# A lower bound on the energy of every unrestricted Hartree–Fock determinant with a given spin projection: two C–C π bonds of cis-hex-3-ene-1,5-diyne with its C5–C6 bond stretched to 1.40 Å

cis-hex-3-ene-1,5-diyne (C₆H₄, SMILES C#C/C=C\C#C, with its heavy atoms numbered from the left), with its C5–C6 bond stretched from 1.20 to 1.40 Å. It lies in the xy plane. We keep 4 electrons in 4 localized RHF/6-31G orbitals, and freeze the other 36. Filled in the mean field: 1 = πz(C5–C6), 2 = π(C5–C6). Empty: 3 = πz*(C5–C6), 4 = π*(C5–C6).

H = Σ h_pq E_pq + ½ Σ (pq|rs) (E_pq E_rs − δ_qr E_ps), where E_pq = a†_p↑ a_q↑ + a†_p↓ a_q↓. It is defined by these rounded integrals, in millihartree, with h_pq = h_qp and (pq|rs) = (qp|rs) = (rs|pq). Any others are zero.
h11 = −1588, h22 = −1596, h33 = −1342, h44 = −1359, h13 = −5, h24 = −13
(11|11) = 431, (11|22) = 403, (11|33) = 447, (11|44) = 421, (22|22) = 444, (22|33) = 421, (22|44) = 460, (33|33) = 484, (33|44) = 453, (44|44) = 500
(12|12) = 17, (13|13) = 136, (14|14) = 14, (23|23) = 14, (24|24) = 144, (34|34) = 19
(11|13) = 8, (11|24) = 7, (22|13) = −2, (22|24) = −1, (33|13) = 4, (33|24) = 4, (44|13) = 10, (44|24) = 13
(12|14) = 1, (12|34) = 16, (13|24) = 113, (14|23) = 14, (14|34) = 1

Proved bounds are rounded outwards, and the gaps between them come from the printed numbers. Means, estimates and other approximate numbers below are rounded one at a time, so a list of them can miss its exact total in the last digit, and one that shows as zero may just be small.

Let E be the lowest energy of any single determinant with two up and two down electrons, whose orbitals are real combinations of these and may differ between the spins. A self-consistent field calculation finds only a stationary point. The aim is to prove how far below it the global minimum can be.

## The energy as a quadratic polynomial

A determinant is described by a density matrix γ for each spin, which is symmetric, has γ² = γ, and has the number of electrons as its trace. The mean-field determinant |2200⟩ has the energy −3915. If δ↑ and δ↓ are the changes in γ from it, and δ is their sum, the energy changes by exactly
Σ_σ tr F_σ δ_σ + ½ Σ (pq|rs) δ_pq δ_rs − ½ Σ_σ Σ (pr|qs) δ_σpq δ_σrs.
Its Fock matrix F_σpq = h_pq + Σ (pq|rs)(γ↑ + γ↓)_rs − Σ (pr|qs) γ_σrs is
for both spins: F11 = −368, F22 = −363, F33 = 244, F44 = 245, F13 = −1, F24 = −1
The exchange term makes this polynomial non-convex. But we may add Σ_σ tr Λ_σ (γ_σ² − γ_σ) for any symmetric matrices Λ, as that is zero for every determinant. It adds tr Λ δ² to the quadratic part. If that makes it positive definite, completing the square gives a lower bound. We settle for the first such bound that comes within 2 millihartree of our upper bound, if one does.

## The natural multipliers

To cancel the linear terms among the filled orbitals and among the empty ones, take Λ = γ (μ − F) γ + (1 − γ)(F − μ)(1 − γ), where μ is free because the trace of δ_σ is zero. That leaves only the elements of F between filled and empty orbitals, which vanish at a stationary point. Choose μ to make the quadratic part as positive as possible:
for both spins, μ = −104: Λ11 = 264, Λ22 = 259, Λ33 = 348, Λ44 = 349

Two kinds of change are most likely to make the quadratic part negative, because they move the two spins oppositely and so cost no Coulomb energy. Let Δ = F_aa − F_ii, averaged over the spins that move. Rotating a filled orbital i towards an empty one a, with δ↑_ia = −δ↓_ia = x, gives 2x² (Δ − (ii|aa) − (ia|ia)). Moving occupation, with δ↑_aa = −δ↑_ii = −δ↓_aa = δ↓_ii = x, gives 2x² (Δ − ½ (ii|ii) − ½ (aa|aa) + (ia|ia)).

| i → a | Δ | bracket for rotating | bracket for moving occupation |
| --- | --- | --- | --- |
| 1 → 3 | 612 | 29 | 290.5 |
| 1 → 4 | 613 | 178 | 161.5 |
| 2 → 3 | 607 | 172 | 157 |
| 2 → 4 | 608 | 4 | 280 |

Here the quadratic part isn't positive. Its lowest eigenvalue, for tr δ↑² + tr δ↓² = 1, is about −8.3. For example, with the nonzero elements
δ↑13 = 1, δ↑24 = 1, δ↓13 = −1, δ↓24 = −1
it is −54. Either there is a lower determinant, or these multipliers are too weak to show that there isn't.

Going downhill numerically from 40 random starts finds nothing that is even a millihartree lower.

## Using the limits on the occupations

So far nothing says directly that each occupation lies between 0 and 1. The term (pp|pp) δ↑_pp δ↓_pp can then be negative even for a filled or an empty orbital, by taking one spin's occupation outside that range. But γ↑_pp γ↓_pp and (1 − γ↑_pp)(1 − γ↓_pp) are nonnegative, so we may subtract multiples of them, which cancels part of that term. Tuning for the most positive quadratic part, with a penalty on large multiples, finds no product of occupations worth subtracting here.

## Tuning all the multipliers

Large enough multipliers always make the quadratic part positive, but they leave a linear term, and completing the square then costs something. Tuning all the multipliers numerically for the best bound, with a safety margin so that the quadratic part stays positive when they are rounded, gives
for both spins: Λ11 = 277, Λ22 = 276, Λ33 = 348, Λ44 = 355
with no products of occupations subtracted.

An exact Cholesky factorization shows that the quadratic part is positive definite on traceless δ↑ and δ↓. Its lowest eigenvalue, for tr δ↑² + tr δ↓² = 1, is about 1.5. Completing the square on the linear terms that remain puts the polynomial's minimum at most 1.1 below −3915, so E ≥ −3916.1.

## What correlation adds

Let E′ be the lowest energy of any state of 4 electrons.

H is small enough to diagonalize numerically, so we use the ground state and its energy to choose a short trial state, allowing up to six configurations and 20 determinants in all. For an upper bound, mix these configurations, where |2200⟩ means a†_1↑ a†_1↓ a†_2↑ a†_2↓ acting on the vacuum, and so on:
φ1 = |2200⟩
φ2 = |↑↑↓↓⟩ + |↑↓↑↓⟩ − 2|↑↓↓↑⟩ − 2|↓↑↑↓⟩ + |↓↑↓↑⟩ + |↓↓↑↑⟩
φ3 = |2002⟩
φ4 = |0220⟩
The determinant |2200⟩ has the energy −2·1588 − 2·1596 + 431 + 444 + 4·403 − 2·17 = −3915. By the Slater–Condon rules, the lower triangle of ⟨φi|H + 3915|φj⟩ is
φ1: 0
φ2: −678, 9180
φ3: 144, −582, 608
φ4: 136, −582, 0, 623
Take ψ′ = 20 φ1 + φ2 − 3 φ3 − 3 φ4. Then ⟨ψ′|H + 3915|ψ′⟩ = −33477 and ⟨ψ′|ψ′⟩ = 430, so E′ ≤ −3915 − 33477/430 ≤ −3992.8.

So no such determinant comes within 76.7 of the true energy.

## Result

So −3916.1 ≤ E ≤ −3915.0 is proved for this Hamiltonian. No such determinant is more than 1.1 below the mean-field one.

# The same method for two C–C π bonds of cis-hex-3-ene-1,5-diyne with its C5–C6 bond stretched to 2.25 Å

cis-hex-3-ene-1,5-diyne (C₆H₄, SMILES C#C/C=C\C#C, with its heavy atoms numbered from the left), with its C5–C6 bond stretched from 1.20 to 2.25 Å. It lies in the xy plane. We keep 4 electrons in 4 localized RHF/6-31G orbitals, and freeze the other 36. Filled in the mean field: 1 = πz(C5–C6), 2 = π(C5–C6). Empty: 3 = πz*(C5–C6), 4 = π*(C5–C6).

H = Σ h_pq E_pq + ½ Σ (pq|rs) (E_pq E_rs − δ_qr E_ps), where E_pq = a†_p↑ a_q↑ + a†_p↓ a_q↓. It is defined by these rounded integrals, in millihartree, with h_pq = h_qp and (pq|rs) = (qp|rs) = (rs|pq). Any others are zero.
h11 = −1240, h22 = −1273, h33 = −1143, h44 = −1222, h13 = 49, h24 = 58
(11|11) = 345, (11|22) = 330, (11|33) = 351, (11|44) = 344, (22|22) = 371, (22|33) = 348, (22|44) = 392, (33|33) = 416, (33|44) = 386, (44|44) = 431
(12|12) = 13, (13|13) = 132, (14|14) = 12, (23|23) = 12, (24|24) = 167, (34|34) = 16
(11|13) = −30, (11|24) = −26, (22|13) = −10, (22|24) = −10, (33|13) = 44, (33|24) = 46, (44|13) = 13, (44|24) = 22
(12|14) = −3, (12|23) = −1, (12|34) = 13, (13|24) = 124, (14|23) = 12, (14|34) = 1, (23|34) = 4

Let E be the lowest energy of any single determinant with two up and two down electrons, whose orbitals are real combinations of these and may differ between the spins.

## The energy as a quadratic polynomial

The mean-field determinant |2200⟩ has the energy −3016.
Its Fock matrix F_σpq = h_pq + Σ (pq|rs)(γ↑ + γ↓)_rs − Σ (pr|qs) γ_σrs is
for both spins: F11 = −248, F22 = −255, F33 = 111, F44 = 71, F24 = −1

## The natural multipliers

Choose μ to make the quadratic part as positive as possible:
for both spins, μ = −123: Λ11 = 125, Λ22 = 132, Λ33 = 234, Λ44 = 194

| i → a | Δ | bracket for rotating | bracket for moving occupation |
| --- | --- | --- | --- |
| 1 → 3 | 359 | −124 | 110.5 |
| 1 → 4 | 319 | −37 | −57 |
| 2 → 3 | 366 | 6 | −15.5 |
| 2 → 4 | 326 | −233 | 92 |

Here the quadratic part isn't positive. Its lowest eigenvalue, for tr δ↑² + tr δ↓² = 1, is about −122. For example, with the nonzero elements
δ↑24 = 1, δ↓24 = −1
it is −466. Either there is a lower determinant, or these multipliers are too weak to show that there isn't.

## A lower determinant

Going downhill numerically from 40 random starts, and keeping the lowest result, leads to these orbitals, as unnormalized combinations of orbitals 1 to 4:
for spin up: (1, 0, 0.58, 0) and (0, 1, 0, 0.7)
for spin down: (1, 0, −0.5, 0) and (0, 1, 0, −0.71)
Its occupations are about (1.55, 1.34, 0.45, 0.66), and its mean of S² is about 1.59. Evaluating its energy exactly gives E ≤ −3135.1, which is about 119.1 below the mean field.

Its Fock matrix, which the working uses unrounded, has these elements, apart from any that round to zero:
for spin up: F11 = −155, F22 = −156, F33 = 54, F44 = 7, F13 = −184, F24 = −225
for spin down: F11 = −222, F22 = −175, F33 = 149, F44 = 49, F13 = 247, F24 = 322

With the same rule for Λ about this determinant, the best choice is μ = −55 for spin up and μ = −77 for spin down.

The quadratic part's lowest eigenvalue is then about −18, which isn't enough.

## Using the limits on the occupations

Tuning for the most positive quadratic part, with a penalty on large multiples, and then rounding, subtract
110 γ↑33 γ↓33

With the same rule for Λ about this determinant, the best choice is μ = −54 for spin up and μ = −23 for spin down.

The quadratic part's lowest eigenvalue is then about −14, which isn't enough.

## Tuning all the multipliers

Tuning all the multipliers numerically for the best bound, with a safety margin so that the quadratic part stays positive when they are rounded, gives
for spin up: Λ11 = 209, Λ22 = 282, Λ33 = 343, Λ44 = 326, Λ13 = −3, Λ24 = 9
for spin down: Λ11 = 255, Λ22 = 348, Λ33 = 264, Λ44 = 223, Λ13 = −11, Λ24 = −6
with no products of occupations subtracted.

An exact Cholesky factorization shows that the quadratic part is positive definite on traceless δ↑ and δ↓. Its lowest eigenvalue, for tr δ↑² + tr δ↓² = 1, is about 1.4. Completing the square on the linear terms that remain puts the polynomial's minimum at most 19.8 below −3135.1, so E ≥ −3154.9.

That leaves room for a lower determinant, so we try 260 more random starts, but they do no better than the first 40.

## What correlation adds

Let E′ be the lowest energy of any state of 4 electrons.

H is small enough to diagonalize numerically, so we use the ground state and its energy to choose a short trial state, allowing up to six configurations and 20 determinants in all. For an upper bound, mix these configurations, where |↑2↓0⟩ means a†_1↑ a†_2↑ a†_2↓ a†_3↓ acting on the vacuum, and so on:
φ1 = |2200⟩
φ2 = |2002⟩
φ3 = |0220⟩
φ4 = |0022⟩
φ5 = |↑↓↑↓⟩ − |↑↓↓↑⟩ − |↓↑↑↓⟩ + |↓↑↓↑⟩
φ6 = |↑2↓0⟩ − |↓2↑0⟩
The determinant |2200⟩ has the energy −2·1240 − 2·1273 + 345 + 371 + 4·330 − 2·13 = −3016. By the Slater–Condon rules, the lower triangle of ⟨φi|H + 3016|φj⟩ is
φ1: 0
φ2: 167, 220
φ3: 132, 0, 339
φ4: 0, 132, 167, 645
φ5: −272, −196, −196, −272, 626
φ6: 0, 0, 148, 0, −156, 544
Take ψ′ = 50 φ1 − 22 φ2 − 15 φ3 + 9 φ4 + 8 φ5 + 4 φ6. Then ⟨ψ′|H + 3016|ψ′⟩ = −547474 and ⟨ψ′|ψ′⟩ = 3578, so E′ ≤ −3016 − 547474/3578 ≤ −3169.0.

So no such determinant comes within 14.1 of the true energy.

## Result

So −3154.9 ≤ E ≤ −3135.1 is proved for this Hamiltonian. No such determinant is more than 19.8 below the one that was found.

# The same method for two C–C π bonds of cis-hex-3-ene-1,5-diyne with its C5–C6 bond stretched to 2.75 Å

cis-hex-3-ene-1,5-diyne (C₆H₄, SMILES C#C/C=C\C#C, with its heavy atoms numbered from the left), with its C5–C6 bond stretched from 1.20 to 2.75 Å. It lies in the xy plane. We keep 4 electrons in 4 localized RHF/6-31G orbitals, and freeze the other 36. Filled in the mean field: 1 = πz(C5–C6), 2 = π(C5–C6). Empty: 3 = πz*(C5–C6), 4 = π*(C5–C6).

H = Σ h_pq E_pq + ½ Σ (pq|rs) (E_pq E_rs − δ_qr E_ps), where E_pq = a†_p↑ a_q↑ + a†_p↓ a_q↓. It is defined by these rounded integrals, in millihartree, with h_pq = h_qp and (pq|rs) = (qp|rs) = (rs|pq). Any others are zero.
h11 = −1155, h22 = −1194, h33 = −1135, h44 = −1188, h13 = −12, h24 = −15
(11|11) = 317, (11|22) = 308, (11|33) = 339, (11|44) = 326, (22|22) = 353, (22|33) = 334, (22|44) = 374, (33|33) = 377, (33|44) = 356, (44|44) = 404
(12|12) = 12, (13|13) = 147, (14|14) = 12, (23|23) = 13, (24|24) = 185, (34|34) = 15
(11|13) = −3, (22|13) = 8, (22|24) = 14, (33|13) = 20, (33|24) = 24, (44|13) = −4, (44|24) = −1
(12|14) = −1, (12|23) = 1, (12|34) = 13, (13|24) = 140, (14|23) = 12, (23|34) = 1

Let E be the lowest energy of any single determinant with two up and two down electrons, whose orbitals are real combinations of these and may differ between the spins.

## The energy as a quadratic polynomial

The mean-field determinant |2200⟩ has the energy −2820.
Its Fock matrix F_σpq = h_pq + Σ (pq|rs)(γ↑ + γ↓)_rs − Σ (pr|qs) γ_σrs is
for both spins: F11 = −234, F22 = −237, F33 = 51, F44 = 15

## The natural multipliers

Choose μ to make the quadratic part as positive as possible:
for both spins, μ = −38: Λ11 = 196, Λ22 = 199, Λ33 = 89, Λ44 = 53

| i → a | Δ | bracket for rotating | bracket for moving occupation |
| --- | --- | --- | --- |
| 1 → 3 | 285 | −201 | 85 |
| 1 → 4 | 249 | −89 | −99.5 |
| 2 → 3 | 288 | −59 | −64 |
| 2 → 4 | 252 | −307 | 58.5 |

Here the quadratic part isn't positive. Its lowest eigenvalue, for tr δ↑² + tr δ↓² = 1, is about −157. For example, with the nonzero elements
δ↑11 = 1, δ↑33 = 1, δ↑44 = −2, δ↓11 = −1, δ↓33 = −1, δ↓44 = 2
it is −1502. Either there is a lower determinant, or these multipliers are too weak to show that there isn't.

## A lower determinant

Going downhill numerically from 40 random starts, and keeping the lowest result, leads to these orbitals, as unnormalized combinations of orbitals 1 to 4:
for spin up: (1, 0, 0.78, 0) and (0, 1, 0, 0.79)
for spin down: (1, 0, −0.67, 0) and (0, 1, 0, −0.88)
Its occupations are about (1.31, 1.18, 0.69, 0.82), and its mean of S² is about 1.87. Evaluating its energy exactly gives E ≤ −3035.6, which is about 215.6 below the mean field.

Its Fock matrix, which the working uses unrounded, has these elements, apart from any that round to zero:
for spin up: F11 = −136, F22 = −152, F33 = −12, F44 = −24, F13 = −246, F24 = −272
for spin down: F11 = −155, F22 = −114, F33 = 43, F44 = −37, F13 = 240, F24 = 302

With the same rule for Λ about this determinant, the best choice is μ = −99 for spin up and μ = −52 for spin down.

The quadratic part's lowest eigenvalue is then about −0.99, which isn't enough.

## Using the limits on the occupations

Tuning for the most positive quadratic part, with a penalty on large multiples, finds no product of occupations worth subtracting here.

## Tuning all the multipliers

Tuning all the multipliers numerically for the best bound, with a safety margin so that the quadratic part stays positive when they are rounded, gives
for spin up: Λ11 = 248, Λ22 = 329, Λ33 = 275, Λ44 = 282, Λ13 = −24, Λ24 = −33
for spin down: Λ11 = 258, Λ22 = 307, Λ33 = 258, Λ44 = 262, Λ13 = −4, Λ24 = 5
with no products of occupations subtracted.

An exact Cholesky factorization shows that the quadratic part is positive definite on traceless δ↑ and δ↓. Its lowest eigenvalue, for tr δ↑² + tr δ↓² = 1, is about 1.5. Completing the square on the linear terms that remain puts the polynomial's minimum at most 8.4 below −3035.6, so E ≥ −3044.0.

That leaves room for a lower determinant, so we try 260 more random starts, but they do no better than the first 40.

## Result

So −3044.0 ≤ E ≤ −3035.6 is proved for this Hamiltonian. No such determinant is more than 8.4 below the one that was found.